Consistent marginals for a spin-(½, 1, ½) Heisenberg strip with three sites, two pentagons and two hexagons per cell

Each cell n ∈ ℤ has spins aₙ, bₙ and cₙ of lengths ½, 1 and ½ (ħ = 1), and

H = Σₙ [aₙ·cₙ + aₙ·bₙ₊₁ + bₙ·cₙ₊₁ + bₙ·bₙ₊₁ + cₙ·aₙ₊₂].

Bound the ground-state energy per cell, e, by requiring a cluster's density matrix to look translation invariant.

Gaps and percentages come from the printed, rounded numbers, unless stated otherwise.

On the consecutive sites b₁, c₁, a₂, b₂, c₂, a₃, b₃ (written b₁…b₃), sharing each term equally among its copies gives

K = a₂·c₂ + a₂·b₃ + b₁·c₂ + (1/2) (b₁·b₂ + b₂·b₃) + c₁·a₃,

whose translates add up to H. The lowest sectors of K begin at −4.0924 for total spin 0 (13 multiplets), −3.532 for 1 (30) and −2.532 for 2 (29). So e ≥ −4.093 (bounds are verified and rounded outwards). Averaged over translations, the true state has the same reduced density matrix (marginal) on b₁…b₂ and b₂…b₃, and minimizing ⟨K⟩ under that condition raises the bound to −3.733. To see what matters, each row below requires one more operator to have the same mean on all its copies in the cluster. Each was picked for its gain and simplicity, from up to 13 tried at that step.

operator | copies' means in the previous optimal density matrix | e ≥ | part of the full gain so far | lost if only this row is dropped (from unrounded values)
aₙ·bₙ | 0.33, 0.00 | −4.019 | 21% | 15%
{cₙ·bₙ, bₙ·bₙ₊₁} (anticommutator) | 0.14, −0.69 | −3.899 | 54% | 2%
bₙ·aₙ₊₁ | 0.18, −0.0001 | −3.871 | 62% | 19%
bₙ·bₙ₊₁ | −1.35, −1.03 | −3.828 | 74% | under 0.1%
cₙ·bₙ₊₁ | −0.15, 0.06 | −3.803 | 81% | 19%
bₙ·cₙ | 0.13, 0.27 | −3.755 | 94% | 15%
{bₙ·bₙ₊₁, bₙ₊₁·aₙ₊₁} (anticommutator) | −0.48, −0.33 | −3.747 | 96% | 2%

The multipliers of these conditions add terms that cancel between translates. Rounded, they give the certificate

K′ = a₂·c₂ + a₂·b₃ + b₁·c₂ + 0.5 b₁·b₂ + 0.5 b₂·b₃ + c₁·a₃ + 0.7 a₂·b₂ − 0.7 a₃·b₃ + 0.1 {c₁·b₁, b₁·b₂} − 0.1 {c₂·b₂, b₂·b₃} + 0.5 b₁·a₂ − 0.5 b₂·a₃ − 0.5 c₁·b₂ + 0.5 c₂·b₃ − 0.7 b₁·c₁ + 0.7 b₂·c₂ − 0.1 {b₁·b₂, b₂·a₂} + 0.1 {b₂·b₃, b₃·a₃}.

The lowest sectors of K′ begin at −3.7552 for total spin 0, −3.700 for 1 and −3.157 for 2. So e ≥ −3.756. The last row's −3.747 uses the multipliers before rounding, and the full −3.733 uses all the conditions, in separate certificates.

Matrix-product states of bond dimension χ give e ≤ −2.012 (χ = 2), −2.289 (χ = 4), −2.521 (χ = 8), −2.672 (χ = 16) and −2.759 (χ = 32). The best product state found has −2.108, so the correlation energy is about 0.651. The table's three lower bounds impose no condition, equal means for the terms of H, and equal marginals. The gap from the third to −2.759 is given relative to the correlation energy.

best cluster tried of each length | states | no condition | terms of H | marginals | gap | time
b₁…b₃ | 432 | −4.093 | −4.093 | −3.733 | 150% | 0.2 s
a₁…b₃ | 864 | −3.859 | −3.778 | −3.544 | 121% | 0.3 s
a₁…c₃ | 1728 | −3.588 | −3.460 | −3.210 | 69% | 0.6 s
a₁…a₄ | 3456 | −3.374 | −3.239 | −3.053 | 45% | 2 s

Hence −3.053 ≤ e ≤ −2.759. The lower bound comes from the marginals on a₁…a₄, by a separate certificate that is not printed. On a₁…a₄, operators outside H close 39% of the gap left at −3.239.

uncertified mean (a selection) | optimum on 7 spins | on 10 | trial state
aₙ·cₙ | −0.068 | −0.152 | −0.169
aₙ·bₙ₊₁ | −0.916 | −0.771 | −0.589
bₙ·cₙ₊₁ | −0.916 | −0.541 | −0.589
bₙ·bₙ₊₁ | −1.165 | −1.059 | −1.055
cₙ·aₙ₊₂ | −0.667 | −0.531 | −0.359
aₙ·bₙ | 0.220 | 0.268 | 0.234
{cₙ·bₙ, bₙ·bₙ₊₁} | −0.369 | −0.176 | −0.295
bₙ·aₙ₊₁ | −0.006 | −0.068 | −0.006

The optimum has entropy 0.90 bits on b₁…b₃ but 3.97 on b₁…b₂, a drop that no translation-invariant state can have. On a₁…a₄ the drop is 0.87 bits.